Classical Heisenberg spins on the hcp lattice, with J₁, J₁′ and J₃

The infinite hcp lattice consists of the integer points (x, y, z) with x − y ≡ 0 mod 3 for even z and x − y ≡ 1 mod 3 for odd z, with metric R² = x² + xy + y² + 2z². Each site has a classical unit vector S in three dimensions, and H = Σ J Sᵢ·Sⱼ, counting each pair once, with couplings labelled by symmetry class.

class | R² | example | pairs per site
1 | 3 | (0,0,0) to (1,1,0), Δz = 0 | 3
1′ | 3 | (0,0,0) to (1,0,1), Δz = ±1 | 3
3 | 8 | (0,0,0) to (0,0,2) | 1

Bound the ground-state energy per site, E₀, for (J₁, J₁′, J₃) = (10, −5, −3), (12, 5, 13), (−3, 1, 2) and (−4, −3, 1).

Decimal bounds are rounded outwards (lower ones down, upper ones up). Gaps come from the printed bounds.

The Luttinger–Tisza method relaxes |S| = 1 on every site to ⟨|S|²⟩ = 1 on average. The energy is then a quadratic form in Fourier modes, so E₀ ≥ min λ(k), where λ is the lowest eigenvalue of Λ = ½ Σ J e^(ik·r), summed over the separations r from one sublattice to another. Here k·r = ux + vy + wz, and the sublattices are those of (0,0,0) and (1,0,1). The nonzero upper entries are
Λ₁₁ = Λ₂₂ = J₁(cos(2u−v) + cos(u+v) + cos(u−2v)) + J₃ cos 2w
Λ₁₂ = (1/2)J₁′(e^(i(u+w)) + e^(i(u−w)) + e^(i(−v+w)) + e^(i(−v−w)) + e^(i(−u+v+w)) + e^(i(−u+v−w)))

Symmetric points of the zone, with some exact eigenvalues, are:
k₁ = (0°, 0°, 0°): 3J₁ − 3J₁′ + J₃, 3J₁ + 3J₁′ + J₃
k₂ = (0°, 0°, 90°): 3J₁ − J₃ (×2)
k₃ = (120°, 0°, 0°): (2J₃ − 3J₁)/2 (×2)
k₄ = (60°, −60°, 0°): J₃ − J₁ − J₁′, J₁′ + J₃ − J₁
k₅ = (120°, 0°, 90°): (−3J₁ − 2J₃)/2 (×2)
k₆ = (120°, 60°, 90°): −J₁ − J₃ (×2)

For (10, −5, −3), in terms of each class's mean C = ⟨Sᵢ·Sⱼ⟩, the energy per site is E = 30C₁ − 15C₁′ − 3C₃ ≥ −48. A squared sum of the spins a, b, c, … of a cluster is never negative, and averaging it over the cluster's symmetry images constrains these means. Brackets give the classes of its pairs. Elaborate squares can do better than simple ones, but are listed only where they match the best bound from λ.
On the regular tetrahedron a (2,−1,0), b (0,0,0), c (1,1,0), d (1,0,1) [ab, ac, bc in class 1; ad, bd, cd in 1′], L₁ = ⟨|2a + 2b + 2c − d|²⟩ = 13 + 24C₁ − 12C₁′ ≥ 0. So E + 77/4 = (5/4)L₁ + 3(1 − C₃) ≥ 0.
In floating point, λ = 12, 33, −18, −18, −12, −7 at the symmetric points. The least found is −77/4, at k = (110.7°, 10.2°, 0°).
Coplanar spins at azimuth k·r + φ on the site at r (one φ for each sublattice), with k = (104.5°, 0°, 0°), φ = (0°, 0°), all at polar angle 90° (as whenever none is given), have C = (−0.45846, 0.16641, 1) and E ≤ −19.2499. So −77/4 ≤ E₀ ≤ −19.2499. Relative to the size of the upper bound, the gaps were 149% (bonds) and 0.00052% (squares, at the level of rounding). The lower bound used only ⟨|S|²⟩ = 1, so it holds for every mode. The uniform mode has eigenvalue 12, so at magnetization M, E ≥ −77/4 + (125/4)M², and a field h ≥ 125/2, which adds −hM, saturates the spins.

For (12, 5, 13), E = 36C₁ + 15C₁′ + 13C₃ ≥ −64.
On the equilateral triangle a (0,0,0), b (1,1,0), c (−1,2,0) [all pairs in class 1], ⟨|a + b + c|²⟩ = 3 + 6C₁, so L₂ = 1 + 2C₁ ≥ 0.
On the triangular bipyramid a (1,0,−1), b (2,−1,0), c (0,0,0), d (1,1,0), e (1,0,1) [bc, bd, cd in 1; ab, ac, ad, be, ce, de in 1′; ae in 3], L₃ = ⟨|a + b + c + d + e|²⟩ = 5 + 6C₁ + 12C₁′ + 2C₃ ≥ 0. So E + 31 = (57/4)L₂ + (5/4)L₃ + (21/2)(1 + C₃) ≥ 0.
Here λ = 34, 23, −5, −4, −31, −25 at the symmetric points. The least found is −31, at k₅.
Coplanar spins with k = (120°, 0°, 90°), φ = (0°, 0°) have C = (−1/2, 0, −1) and E = −31. So E₀ = −31. The gaps were 106% (bonds) and 0 (squares).

For (−3, 1, 2), E = −9C₁ + 3C₁′ + 2C₃ ≥ −14.
On (0,0,0), (1,0,1), (0,0,2) [ab, bc in 1′; ac in 3], L₄ = ⟨|a + b + c|²⟩ = 3 + 4C₁′ + 2C₃ ≥ 0. So E + 47/4 = (3/4)L₄ + 9(1 − C₁) + (1/2)(1 + C₃) ≥ 0.
Here λ = −10, −11, 13/2, 4, 5/2, 1 at the symmetric points. The least found is −11.5625, at k = (0°, 0°, 68°). A grid of N steps along each reciprocal period misses at most B(2π/N)²/8, where B sums bounds on Λ's second derivatives in those phases. With B = 193/12, the grids N = 8, 64, 8192 (refined only where needed, in interval arithmetic) have the least λ = −11.5623, −11.5623, −11.5625, and so prove E₀ ≥ −12.9, −11.582, −11.5626.
Coplanar spins with k = (0°, 0°, 68°), φ = (0°, 180°) have C = (1, −0.3746, −0.7193) and E ≤ −11.5624. So −11.5626 ≤ E₀ ≤ −11.5624. The gaps were 21% (bonds), 1.6% (squares) and 0.0017% (Luttinger–Tisza, all from the grid and rounding).

For (−4, −3, 1), E = −12C₁ − 9C₁′ + C₃ ≥ −22.
On the sites of L₄, ⟨|2b − a − c|²⟩ = 6 − 8C₁′ + 2C₃, so L₅ = 3 − 4C₁′ + C₃ ≥ 0. So E + 20 = L₅ + 12(1 − C₁) + 5(1 − C₁′) ≥ 0.
Here λ = −20, −13, 7, 2, 5, 3 at the symmetric points. The least found is −20, at k₁.
Collinear spins with k = (0°, 0°, 0°), φ = (0°, 0°) have C = (1, 1, 1) and E = −20. So E₀ = −20. The gaps were 10% (bonds) and 0 (squares).